Free energy of the Ising ferromagnet on the quartz net with two types of bond

The infinite quartz net has sites A, B and C in each cell (x,y,z). With a bare letter meaning cell 0, the bonds of type 1 are the translates of A–B, A–B(−1,0,0), A–C(−1,0,−1) and A–C(0,−1,−1); those of type 2 are the translates of B–C and B–C(0,−1,0). Each site has a spin + or −, and δᵢⱼ is 1 for equal spins and 0 otherwise. The Boltzmann weight has a factor (6/5)^δᵢⱼ for each bond of type 1 and 2^δᵢⱼ for each bond of type 2. Up to a shift of the energy's zero, that is H = −ΣJσᵢσⱼ with βJ₁ = 0.091 and βJ₂ = 0.347. Z sums these weights on a box of N sites with free boundaries. Bound p = lim (ln Z)/N, which is −βf per site.

Bounds are rounded outwards (lower ones down, upper ones up), and the gaps between them come from the printed numbers.

The best product state found is uniform. By Gibbs–Bogoliubov, p is at least any state's entropy plus its mean log weight, here ln 2 + (2/3) ln(6/5) + (1/3) ln 2, so p ≥ 1.0457.

Order the sites by z, then y, then x, then letter, and write the weight as a product of one factor W per site, which depends on that site and on a few earlier ones, its shield. Summing over the last site turns its W into a number R(shield), and so on backwards, so each site multiplies Z by between min R and max R. Moving a positive factor from some sites in one W to their translates in another leaves p unchanged, and can make R more even. Each site is numbered 0, and its shield 1, 2, … is the first k of its list, but always includes those before the semicolon, with which it interacts.
A: B(−1,0,0), C(−1,0,−1), C(0,−1,−1); C(0,−1,0), C(0,0,−1), C(1,−1,−1), C(1,−1,0), C(0,1,−1), C(1,0,−1), C(−1,1,−1), C(−1,0,0), C(1,1,−1)
B: A, C(0,−1,0); C(0,0,−1), C(1,−1,−1), C(1,−1,0), C(0,1,−1), C(1,0,−1), C(−1,1,−1), C(−1,0,0), C(1,1,−1), C(0,2,−1), C(−1,2,−1)
C: B; C(1,−1,0), C(0,1,−1), C(−1,1,−1), C(0,0,−1), C(1,0,−1), C(−1,0,0), C(0,2,−1), C(−1,2,−1), C(1,1,−1), C(0,−1,0), C(2,−1,0)
Shield states are listed up to reversing all spins.

With nothing moved, only the sites that interact with site 0 matter.
A: W = (6/5)^(δ₀₁ + δ₀₂ + δ₀₃), so R(+++) = 216/125 + 1 = 341/125, R(++−) = R(+−+) = R(+−−) = 36/25 + 6/5 = 66/25.
B: W = (6/5)^δ₀₁ · 2^δ₀₂, so R(++) = 12/5 + 1 = 17/5, R(+−) = 6/5 + 2 = 16/5.
C: W = 2^δ₀₁, and R = 2 + 1 = 3 always.
Hence 66/25 × 16/5 × 3 ≤ e^(3p) ≤ 341/125 × 17/5 × 3, and 1.077 ≤ p ≤ 1.109.

At k = 4, move factors from 1,2 of A to 0,3 of B; 1,3 of A to 0,4 of B; 2,3 of A to 0,2 of C; 1,2 of B to 0,4 of A and 2,3 of B to 0,3 of C.
A: W = (6/5)^(δ₀₁ + δ₀₂ + δ₀₃) · (65/66)^(δ₁₂ + δ₁₃ + δ₂₃) · (17/16)^δ₀₄, so R(++++) = 1.754 + 0.955 = 2.709, R(+++−) = 1.651 + 1.015 = 2.666, R(++−+) = R(+−++) = R(+−−−) = 1.507 + 1.182 = 2.689, R(++−−) = R(+−+−) = R(+−−+) = 1.418 + 1.256 = 2.674.
B: W = (6/5)^δ₀₁ · 2^δ₀₂ · (66/65)^(δ₀₃ + δ₀₄) · (16/17)^δ₁₂ · (147/148)^δ₂₃, so R(++++) = 2.313 + 0.935 = 3.248, R(+++−) = R(+−−+) = 2.278 + 0.949 = 3.227, R(++−+) = R(+−+−) = 2.2936 + 0.9557 ≈ 3.249, R(++−−) = 2.259 + 0.970 = 3.229, R(+−++) = 1.237 + 2.000 = 3.237, R(+−−−) = 1.192 + 2.048 = 3.240.
C: W = 2^δ₀₁ · (66/65)^δ₀₂ · (148/147)^δ₀₃, so R(++++) = R(+++−) = 2.045 + 1 = 3.045, R(++−+) = R(++−−) = 2.031 + 1.007 = 3.038, R(+−++) = R(+−+−) = 2.014 + 1.015 = 3.029, R(+−−+) = R(+−−−) = 2.000 + 1.022 = 3.022.
Hence, rounding outwards, 2.665 × 3.227 × 3.022 ≤ e^(3p) ≤ 2.710 × 3.250 × 3.045, and 1.085 ≤ p ≤ 1.097.

Next, arbitrary moved factors are optimized for each side separately, the lower one by a local search. The upper bound is then the Markov entropy decomposition, which replaces the entropy per site by that of a site given its shield. Gaps are relative to Δ = p − 1.0457, the gain over uniformly random states, which is 0.0449 at the midpoint of the best bounds.
k | shield states | p ≥ | p ≤ | gap/Δ | time
1 | 7 | 1.077 | 1.109 | 71% | 0.04 s
2 | 8 | 1.077 | 1.106 | 65% | 0.04 s
3 | 12 | 1.077 | 1.104 | 60% | 0.04 s
4 | 24 | 1.0880 | 1.0943 | 14% | 0.05 s
6 | 96 | 1.0897 | 1.0916 | 4.2% | 0.07 s
8 | 384 | 1.09022 | 1.09095 | 1.6% | 0.1 s
10 | 1,536 | 1.09044 | 1.09067 | 0.51% | 0.9 s
12 | 6,144 | 1.09048 | 1.09062 | 0.31% | 13 s

Adding C(0,−1,0) for A, C(1,−1,−1) for B and C(−1,1,−1) for C at k = 4 divides the gap by 4.3. The Bethe approximation, 1.09054, is not excluded by the bounds. At k = 8, the upper bound is 1.109 with nothing moved, no better with one-site factors, 1.09096 with pairs, no better with triples and 1.09095 with four-site factors, as with all factors.

The local distribution that attains the k = 12 upper bound has, uncertified, ⟨δᵢⱼ⟩ = 0.547 on type 1 and ⟨δᵢⱼ⟩ = 0.667 on type 2, against 0.500 and 0.500 in the product state. With the weight 2^(δᵢⱼ) changed to w^(δᵢⱼ), the bounds on p are these.
w | product state ≥ | k = 8 ≥ | k = 8 ≤
5/4 | 0.889 | 0.89869 | 0.89882
3/2 | 0.949 | 0.96888 | 0.96912
5/3 | 0.984 | 1.01185 | 1.01222
2 | 1.045 | 1.09022 | 1.09095
5/2 | 1.120 | 1.1927 | 1.1942
3 | 1.192 | 1.2814 | 1.2837
5 | 1.473 | 1.5508 | 1.5561